One electron on the bare nuclei of C₄H₅FO₂ (SMILES O=C(F)C1COC1)

The 12 nuclei of C₄H₅FO₂ are fixed by this idealized Z-matrix, in bohr and degrees:
O1
C2 O1 2.3
F3 C2 2.55 O1 116
C4 C2 2.9 O1 127 F3 180
C5 C4 2.9 C2 117 O1 −60
O6 C5 2.75 C4 91 C2 −130
C7 O6 2.75 C5 90 C4 10
H8 C4 2.05 C2 111 O1 70
H9 C5 2.05 C4 115 C2 115
H10 C5 2.05 C4 116 C2 −15
H11 C7 2.05 C4 116 C2 15
H12 C7 2.05 C4 115 C2 −115
One nonrelativistic electron in ℝ³ has H = −½Δ − Σ Zᵢ/rᵢ in atomic units. We enclose the deepest levels of this ion, C₄H₅FO₂⁵³⁺.

Bounds are rounded outwards (lower ones down, upper ones up). Percentages come from the printed numbers.

Near a nucleus Z, the other 11 attract by Φ + U₁ + U₂ + …, where the multipole Uₗ has the angular mean square (Mₗrˡ)²/(2l+1), so M₁ is the field. Its 1s level should be near e = −Z²/2 − Φ. Distances are shown rounded, but all sums use them unrounded.
O1: Φ = 6/2.3 + 9/4.12 + 6/4.66 + 6/6.06 + 8/8.14 + 6/7.09 + 1/5.46 + 1/7.01 + 1/5.88 + 1/7.43 + 1/8.50 ≈ 9.650, so e ≈ −41.650. The fields, 1.1 from C2, 0.53 from F3, 0.28 from C4, 0.16 from C5 and 7 more, combine to M₁ = 2.21; M₂ = 0.631 and M₃ = 0.226.
C2: Φ = 8/2.3 + 9/2.55 + 6/2.9 + 2×6/4.95 + 8/6.45 + 1/4.11 + 2×1/6.33 + 1/5.20 + 1/5.23 ≈ 13.685, so e ≈ −31.685. The fields, 1.5 from O1, 1.4 from F3, 0.71 from C4, 0.25 from C5 and 7 more, combine to M₁ = 0.289; M₂ = 0.806 and M₃ = 0.477.
F3: Φ = 8/4.12 + 6/2.55 + 6/4.65 + 6/6.83 + 8/7.57 + 6/5.51 + 1/5.90 + 1/8.50 + 1/6.94 + 1/4.93 + 1/6.65 ≈ 9.396, so e ≈ −49.896. The fields, 0.92 from C2, 0.47 from O1, 0.28 from C4, 0.20 from C7 and 7 more, combine to M₁ = 1.93; M₂ = 0.476 and M₃ = 0.152.
C4: Φ = 8/4.66 + 2×6/2.9 + 9/4.65 + 8/4.03 + 6/2.85 + 1/2.05 + 1/4.20 + 1/4.22 + 1/4.17 + 1/4.15 ≈ 13.324, so e ≈ −31.324. The fields, 0.74 from C7, 0.71 from C2, 0.71 from C5, 0.49 from O6 and 7 more, combine to M₁ = 1.08; M₂ = 0.383 and M₃ = 0.247.
C5: Φ = 8/6.06 + 6/4.95 + 9/6.83 + 6/2.9 + 8/2.75 + 6/3.89 + 1/4.13 + 2×1/2.05 + 1/5.14 + 1/5.50 ≈ 11.968, so e ≈ −29.968. The fields, 1.1 from O6, 0.71 from C4, 0.40 from C7, 0.25 from C2 and 7 more, combine to M₁ = 1.71; M₂ = 0.311 and M₃ = 0.248.
O6: Φ = 8/8.14 + 6/6.45 + 9/7.57 + 6/4.03 + 2×6/2.75 + 1/5.18 + 1/4.000 + 1/3.995 + 1/3.94 + 1/4.03 ≈ 10.149, so e ≈ −42.149. The fields, 0.79 from C5, 0.79 from C7, 0.37 from C4, 0.16 from F3 and 7 more, combine to M₁ = 2.04; M₂ = 0.386 and M₃ = 0.149.
C7: Φ = 8/7.09 + 6/4.95 + 9/5.51 + 6/2.85 + 6/3.89 + 8/2.75 + 1/4.05 + 1/5.47 + 1/5.18 + 2×1/2.05 ≈ 12.130, so e ≈ −30.130. The fields, 1.1 from O6, 0.74 from C4, 0.40 from C5, 0.30 from F3 and 7 more, combine to M₁ = 1.69; M₂ = 0.306 and M₃ = 0.253.

Cutting space into disjoint balls and their exterior, with Neumann conditions, lowers every level. For a nucleus alone in a ball of radius d, the slopes of hydrogen's regular s and p solutions at Zd give floors, in units of Z²: F (d = 1.1) has its first two levels above −0.501×81 and −0.142×81; O (d = 0.7) has its first two levels above −0.503×64 and −0.181×64; C (d = 0.8) has its first two levels above −0.509×36 and −0.193×36; H (d = 0.5) has no level under −3.056. In C2's ball the others attract by at most Σ Z/(distance − 0.8) ≈ 8/1.5 + 9/1.75 + 6/2.1 + 2×6/4.15 + 8/5.65 + 1/3.31 + 2×1/5.53 + 1/4.40 + 1/4.43, which rounds up to 18.8. The exterior's potential is harmonic, so it is lowest on some ball's surface. For each ball, here are that attraction, the floors under its first two levels, and the floor under the potential on its surface.
ball | others | first | second | surface
O1 | 11.9 | −44.1 | −23.5 | −23.4
C2 | 18.8 | −37.2 | −25.8 | −26.3
F3 | 13.1 | −53.7 | −24.7 | −21.3
C4 | 17.6 | −36.0 | −24.6 | −25.1
C5 | 15.8 | −34.2 | −22.8 | −23.3
O6 | 12.6 | −44.8 | −24.2 | −24.1
C7 | 16.0 | −34.4 | −23.0 | −23.5
H8 (the worst H) | 14.8 | −17.9 | – | −16.8
So at most 7 levels lie under ρ = −26.3, set by C2's surface, and the ground energy is at least −53.7, against −1458 for the united atom.

With that count, Temple's lower bound lies about σ²/(−26.3 − e) under the energy of a trial function with variance σ². A plain 1s has σ² ≈ M₁²/Z² + 9M₂²/2Z⁴ + 45M₃²/Z⁶. The factor 1 + Σ Uₗ(1/(lZ²) + r/((l+1)Z)), over l ≤ L, cancels those multipoles and gains about 9M₁²/4Z⁴ + 15M₂²/2Z⁶ + 525M₃²/8Z⁸.
O1: σ² ≈ 2.21²/64 + 0.631²/910 + 0.226²/5825 ≈ 0.077, and with every remainder bounded it is at most 0.077, costing 0.077/15.4 = 0.0050. Polarizing gains 0.0027 + 1.1×10⁻⁵ + 2.0×10⁻⁷, and leaves σ² ≤ 0.00071, 7.2×10⁻⁵, 5.8×10⁻⁵ for L = 1, 2, 3.
C2: σ² ≈ 0.289²/36 + 0.806²/288 + 0.477²/1037 ≈ 0.0048, and with every remainder bounded it is at most 0.0050, costing 0.0050/5.39 = 0.00093. Polarizing gains 0.00015 + 0.00010 + 8.9×10⁻⁶, and leaves σ² ≤ 0.0027, 0.00030, 3.3×10⁻⁵ for L = 1, 2, 3.
F3: σ² ≈ 1.93²/81 + 0.476²/1458 + 0.152²/11810 ≈ 0.046, and with every remainder bounded it is at most 0.047, costing 0.047/23.6 = 0.0020. Polarizing gains 0.0013 + 3.2×10⁻⁶ + 3.5×10⁻⁸, and leaves σ² ≤ 0.00023, 1.6×10⁻⁵, 1.3×10⁻⁵ for L = 1, 2, 3.
C4: σ² ≈ 1.08²/36 + 0.383²/288 + 0.247²/1037 ≈ 0.033, and with every remainder bounded it is at most 0.034, costing 0.034/5.02 = 0.0068. Polarizing gains 0.0020 + 2.4×10⁻⁵ + 2.4×10⁻⁶, and leaves σ² ≤ 0.00058, 0.00012, 4.2×10⁻⁵ for L = 1, 2, 3.
C5: σ² ≈ 1.71²/36 + 0.311²/288 + 0.248²/1037 ≈ 0.082, and with every remainder bounded it is at most 0.083, costing 0.083/3.67 = 0.023. Polarizing gains 0.0051 + 1.6×10⁻⁵ + 2.4×10⁻⁶, and leaves σ² ≤ 0.00087, 0.00031, 0.00023 for L = 1, 2, 3.
O6: σ² ≈ 2.04²/64 + 0.386²/910 + 0.149²/5825 ≈ 0.065, and with every remainder bounded it is at most 0.066, costing 0.066/15.8 = 0.0042. Polarizing gains 0.0023 + 4.3×10⁻⁶ + 8.7×10⁻⁸, and leaves σ² ≤ 0.00028, 4.4×10⁻⁵, 3.9×10⁻⁵ for L = 1, 2, 3.
C7: σ² ≈ 1.69²/36 + 0.306²/288 + 0.253²/1037 ≈ 0.080, and with every remainder bounded it is at most 0.081, costing 0.081/3.83 = 0.021. Polarizing gains 0.0050 + 1.5×10⁻⁵ + 2.5×10⁻⁶, and leaves σ² ≤ 0.00083, 0.00030, 0.00023 for L = 1, 2, 3.

Lehmann's method treats the 7 functions together: if (H−λ)(H−ρ) is negative on the span of m of them, m levels lie between λ and ρ. Terms between sites are bounded by Cauchy–Schwarz. This and Ritz's upper bounds take 1.0 s of interval arithmetic. The table has each level's enclosure without polarization, its widths before rounding as L grows, and the best enclosure.
level | near | L=0 | widths at L=1, 2, 3 | best | width/Φ
1 | F3 | [−49.8981, −49.8960] | 9×10⁻⁶, 6×10⁻⁷, 5×10⁻⁷ | [−49.8973412, −49.8973406] | 6×10⁻⁶%
2 | O6 | [−42.1530, −42.1487] | 2×10⁻⁵, 2×10⁻⁶, 2×10⁻⁶ | [−42.151086, −42.151083] | 3×10⁻⁵%
3 | O1 | [−41.6555, −41.6504] | 5×10⁻⁵, 4×10⁻⁶, 3×10⁻⁶ | [−41.653129, −41.653125] | 4×10⁻⁵%
4 | C2 | [−31.68557, −31.68463] | 0.0005, 6×10⁻⁵, 7×10⁻⁶ | [−31.684896, −31.684887] | 7×10⁻⁵%
5 | C4 | [−31.3309, −31.3242] | 0.0001, 2×10⁻⁵, 8×10⁻⁶ | [−31.326279, −31.326270] | 7×10⁻⁵%
6 | C7 | [−30.152, −30.130] | 0.0002, 7×10⁻⁵, 5×10⁻⁵ | [−30.13519, −30.13512] | 0.0006%
7 | C5 | [−29.991, −29.967] | 0.0002, 8×10⁻⁵, 6×10⁻⁵ | [−29.97296, −29.97289] | 0.0006%

The O levels spread over at least 0.497, from O6 up to O1. The C levels spread over at least 1.71, from C2 up to C5. To more digits C5's e is in [−29.9677824, −29.9677823], so level 7 lies between 0.00510 and 0.00518 below it. The balls' −53.7 was 7.6% too low.